A spin-1 Coulomb problem with Rashba coupling, in a Zeeman field

In effective atomic units, H = ½p² + 1.5(S_xp_y − S_yp_x) − 0.2S_z − 1/r, with spin-1 matrices S. Enclose E, the lowest level with J_z = L_z + S_z = −1 and odd parity in z, in the 3D continuum.

Bounds, including intermediate ones, are rounded outwards (lower ones down, upper ones up). Gaps and percentages come from the printed numbers.

Without the attraction, H₀ has the lowest band ½p² − √((1.5p_y)² + (1.5p_x)² + 0.2²). At its minimum the spin makes an angle with the field whose cosine is 4/45, and the energy is E₀ = −1.5²/2 − 0.2²/4.5 ≈ −1.13389.

Absorbing the coupling into a matrix gauge field costs at most (2.25 + 2.25)/2, so the diamagnetic inequality in z > 0 gives E ≥ −0.125 − 2.25 − 0.2 = −2.575. Giving 0.125p² to the attraction puts its lowest level in this sector, n = 2, at −0.125/0.25. Then the band of H₀ − 0.125p² starts at −1.5²/1.5 − 0.75·0.2²/4.5 = −113/75. Together, E ≥ −2.0067. From above, the trial function r e^(−λr) with nℓ, m, spin = 2p, 0, −1 has ⟨H⟩ = 0.5λ² − 0.5λ + 0.2, and λ = 0.5 gives E ≤ 0.075.

To prove E ≥ ε, show that H − ε has no negative eigenvalue. For a share t of the kinetic energy, write H − ε = [t(p² + λ²)/2 − 1/r] + W. The bracket is diagonal in the Sturmians, which are Coulomb functions with the common exponent λ and ⟨1/r⟩ = 1. Its entries are tλn − 1, with n = radial nodes + ℓ + 1, so only the first few are negative. If W ≥ 0, then W ≥ WP(PWP)⁻¹PW for any projector P (Aronszajn), and with P on a few Sturmians that leaves a finite matrix. For one function φ, with w = ⟨s, Wφ⟩ on each Sturmian s, the determinant changes sign, so that one negative eigenvalue is lifted, if ⟨φ, Wφ⟩ + Σw²/(tλn − 1) < 0. Sturmians left out of a table have w = 0.

Take t = 0.2, λ = 1.8 and ε = −1.74. Then the band of H₀ − 0.1p² starts at −1.5²/1.6 − 0.8·0.2²/4.5 ≥ −1.41337. That is at least ε + tλ²/2 = −1.416, so W ≥ 0. For the single Sturmian φ with nℓ, m, spin = 2p, 0, −1,
  Wφ = [2.88/r + 0.12 + 1.5(S_xp_y − S_yp_x) − 0.2S_z]φ.
The table has each operator's element between s and φ at λ = 1. By scaling, w is their sum with the weights 0.12/1.8 ≈ 0.066667, 1.5 and −0.2/1.8 ≈ −0.11111, plus 2.88 for s = φ.
s (nℓ, m, spin) | overlap | S_xp_y − S_yp_x | S_z | w | tλn − 1 | w²/(tλn − 1)
2p, 0, −1 | 2 | 0 | −2 | 3.236 | −0.28 | −37.40
3p, 0, −1 | −1 | 0 | 1 | −0.1778 | 0.08 | 0.3952
3d, −1, 0 | 0 | −1 | 0 | −1.500 | 0.08 | 28.13
The last column and ⟨φ, Wφ⟩ = 3.236 add up to −5.6 < 0. That lifts the bracket's only negative entry, so E ≥ −1.74.

Now P takes all Sturmians with n ≤ N. The upper bound is Rayleigh–Ritz's in the same shells, with its own λ, and both are checked in interval arithmetic.
N | functions | λ | t | lower | upper | gap/binding | seconds, given λ
2 | 1 | 1.8 | 0.2 | −1.74 | 0.1 | 10 | 0.009
3 | 3 | 1.8 | 0.16 | −1.65 | −0.43 | 6.6 | 0.01
4 | 7 | 1.8 | 0.14 | −1.55 | −0.97 | 3.1 | 0.01
6 | 19 | 1.8 | 0.101 | −1.44 | −1.20 | 1.3 | 0.01
8 | 37 | 1.8 | 0.084 | −1.374 | −1.279 | 0.51 | 0.01
11 | 75 | 1.5 | 0.085 | −1.335 | −1.3098 | 0.14 | 0.02
15 | 147 | 1.5 | 0.079 | −1.3203 | −1.3176 | 0.015 | 0.03
21 | 300 | 1.5 | 0.079 | −1.318659 | −1.318597 | 3.4e-4 | 0.1
29 | 588 | 1.5 | 0.079 | −1.31862575 | −1.31862544 | 1.7e-6 | 0.4
With E₀ = −2041/1800, the binding energy obeys 0.18473655 ≤ E₀ − E ≤ 0.18473687, and relative gaps use its lower end. The earlier lower bounds fall short of the best upper one by 680% (diamagnetic inequality), 372% (shared kinetic energy) and 228% (one-function projection).

Perturbation theory from −1/8 adds 0.2 at first order, and −1.125 (ℓ = 2) at second order. Its total, −1.050, is above the best upper bound by 145% of the binding energy.

Keeping only the lowest angular momenta, at N = 21 and the same λ, with t searched afresh:
max ℓ | its weight in ψ at N = 29 (uncertified) | lower | upper
1 | 0.0411 | −1.76 | 0.1
2 | 0.1645 | −1.64 | −0.44
3 | 0.2050 | −1.53 | −1.01
4 | 0.1714 | −1.48 | −1.13
5 | 0.1459 | −1.43 | −1.226

The best Ritz function's moments (uncertified), with the first trial's in brackets, are ⟨1/r⟩ ≈ 0.330 (0.250), ⟨r⟩ ≈ 3.74 (5.00), ⟨S_xp_y − S_yp_x⟩ ≈ −1.52 (0) and ⟨S_z⟩ ≈ 0.0740 (−1.00).

Other levels, bounded the same way:
sector | level | lower | upper | level − E ≥ | ≤
J_z = 1, even in z | 1 | −1.82547 | −1.82546 | −0.50685 | −0.50683
J_z = 0, even in z | 1 | −1.97151 | −1.97150 | −0.65289 | −0.65287
J_z = 2, even in z | 1 | −1.52554 | −1.52551 | −0.20692 | −0.20688

Varying a factor on the coupling:
factor | E₀ | binding at least | at most
0.3 | −0.2000 | 0.08426 | 0.08427
0.7 | −0.5694 | 0.16586 | 0.16587
1 | −2041/1800 | 0.18473 | 0.18474
1.4 | −2.210 | 0.19756 | 0.19807